Quantum bond vibrations in a C₂₂H₁₆ skeleton with one four-membered ring and three six-membered rings

In a Su–Schrieffer–Heeger model without Coulomb terms, 22 π electrons in all, each of spin ½, move on 22 carbon atoms, bonded along 1–2–3–4–5–6–7–8–9–10–11–12–13–14–15–16–17–18–19–20–15, 5–14, 6–11, 7–22–21–8. The one-electron matrix h has −t on each of the 25 bonds, and each t is the coordinate of its own untruncated oscillator, with the potential (t − 1)²/κ and the quantum ω. In units of an unstrained bond's hopping, κ = 0.8 and ω = 0.05. Enclose the ground energy E, counted from the free oscillators' zero-point energy.

Bounds are rounded outwards (lower ones down, upper ones up), and both terms of a bond's energy are rounded so as to lower it. The tables' gaps come from the printed numbers.

At t = 1, det(x + h) = (x − 1)(x + 1)(x²⁰ − 24x¹⁸ + 239x¹⁶ − 1289x¹⁴ + 4121x¹² − 8028x¹⁰ + 9417x⁸ − 6306x⁶ + 2131x⁴ − 268x² + 4). The occupied Hückel levels are −2.537, −2.225, −1.932, −1.720, −1.494, −1.265, −1.056, −1.000, −0.854, −0.478, −0.131, which before rounding give −29.383. A Lewis structure that doubles 1–2, 3–4, 5–14, 6–11, 7–22, 8–21, 9–10, 12–13, 15–20, 16–17, 18–19, at t = 1.8, gives E ≤ −11·2.8 = −30.8.

At any geometry the electrons' energy is at least −tr|X|, with X = h − μ, and tr|X| ≤ tr(A + XA⁻¹X)/2 for every matrix A > 0. That is quadratic in the t's, so H lies above a set of softened harmonic oscillators. For μ = 0 and a diagonal A, each atom adds −A/2. A bond gains −ct², with c the mean of 1/A on its two atoms, and its ground energy is −c/(1 − κc) + (ω/2)(√(1 − κc) − 1).
A = 2.3, as in McClelland's bound, gives E ≥ −22·1.15 − 25(0.6667 + 0.0049) = −42.09. Better, take A = 1.7 on the one atom with one bond, 2.2 on the 14 atoms with two bonds and 2.6 on the seven atoms with three bonds:
one bond of type 1–2: c = 195/374, 1 − κc = 109/187, energy −0.8945 − 0.006
nine bonds of type 2–2: c = 5/11, 1 − κc = 7/11, energy −0.7143 − 0.0051
nine bonds of type 2–3: c = 60/143, 1 − κc = 95/143, energy −0.6316 − 0.0047
six bonds of type 3–3: c = 5/13, 1 − κc = 9/13, energy −0.5556 − 0.0042
So E ≥ −(1·1.7 + 14·2.2 + 7·2.6)/2 − 1·0.9005 − 9·0.7194 − 9·0.6363 − 6·0.5598 = −41.8106.

From above, relaxing the bonds to t = 1 + κp, with p the bond order, moves the levels to −3.63, −3.23, −2.85, −2.57, −2.22, −1.82, −1.65, −1.54, −1.32, −0.96, −0.54, at an elastic cost of 7.684. From the unrounded levels, that determinant gives E ≤ −36.960, and mixing in states with one phonon and one electron–hole pair gives E ≤ −37.004 (60 ms). The unrounded levels' HOMO–LUMO gap goes from 0.262 to 1.084. The tables give upper minus lower bound relative to the upper bound's gain over Hückel, here 7.621. The choice A = |X|, with μ at the Fermi level, makes the inequality exact at one geometry. At the relaxed one its diagonal is 1.60, 2.10, 1.93, 1.96, 2.20, 2.27, 2.06, 2.11, 2.02, 1.92, 2.29, 1.95, 1.99, 2.20, 2.30, 1.98, 2.05, 2.01, 2.05, 1.98, 1.82, 1.84. The first two rows are worked above, and each later bound is a separate certificate with a full matrix A.
A | E ≥ | gap
a number | −42.09 | 67%
by number of bonds | −41.8106 | 63%
|X| with every t ≈ 1.47 | no bound: the oscillators are unstable | undefined
|X| at the relaxed geometry | −37.165 | 2.1%
optimized (40 ms) | −37.162 | 2.1%

At the relaxed geometry the comparison potential touches the true one and is convex, so for classical nuclei that geometry is the global minimum (to 10⁻⁶ in energy). The optimized A leaves frequencies of 0.19 to 0.84 times ω. Against the determinant it loses 0.202, 1.2% of that in the potential's minimum and 98.8% in zero-point energy, while the phonon admixture gains 0.044. Uncertified:
bonds | Hückel p | relaxed t | mean t in the lower bound
1–2 | 0.86 | 1.74 | 1.73
2–3 | 0.49 | 1.31 | 1.31
3–4 | 0.77 | 1.68 | 1.67
4–5 | 0.49 | 1.32 | 1.33
5–6 | 0.47 | 1.37 | 1.38
5–14 | 0.60 | 1.54 | 1.52
6–7 | 0.64 | 1.50 | 1.49
6–11 | 0.46 | 1.40 | 1.40
7–8 | 0.60 | 1.52 | 1.50
7–22 | 0.20 | 1.10 | 1.12
8–9 | 0.69 | 1.53 | 1.52
8–21 | 0.18 | 1.08 | 1.11
9–10 | 0.61 | 1.53 | 1.53
10–11 | 0.62 | 1.48 | 1.48
11–12 | 0.53 | 1.40 | 1.40
12–13 | 0.74 | 1.62 | 1.61
13–14 | 0.55 | 1.42 | 1.42
14–15 | 0.39 | 1.27 | 1.27
15–16, 15–20 | 0.61 | 1.50 | 1.50
16–17, 19–20 | 0.68 | 1.54 | 1.54
17–18, 18–19 | 0.66 | 1.53 | 1.52
21–22 | 0.91 | 1.77 | 1.74

one change | range of relaxed t | E ≥, relaxed A | E ≥, optimized A | E ≤ | gap
ω = 0.03 | as above | −37.083 | −37.082 | −36.987 | 1.2%
ω = 0.3 | as above | −38.181 | −38.110 | −37.189 | 12%
ω = 0.5 | as above | −38.995 | −38.821 | −37.312 | 19%
ω = 1 | as above | −41.028 | −40.470 | −37.557 | 36%
κ = 0.1 | 1.02 to 1.09 | −30.357 | −30.357 | −30.324 | 3.5%
κ = 0.2 | 1.03 to 1.19 | −31.328 | −31.327 | −31.269 | 3.1%
κ = 0.3 | 1.04 to 1.28 | −32.298 | −32.297 | −32.218 | 2.8%
κ = 1.2 | 1.10 to 2.17 | unstable | −41.089 | −40.878 | 1.8%
κ = 1.5 | 1.11 to 2.47 | unstable | −44.058 | −43.805 | 1.8%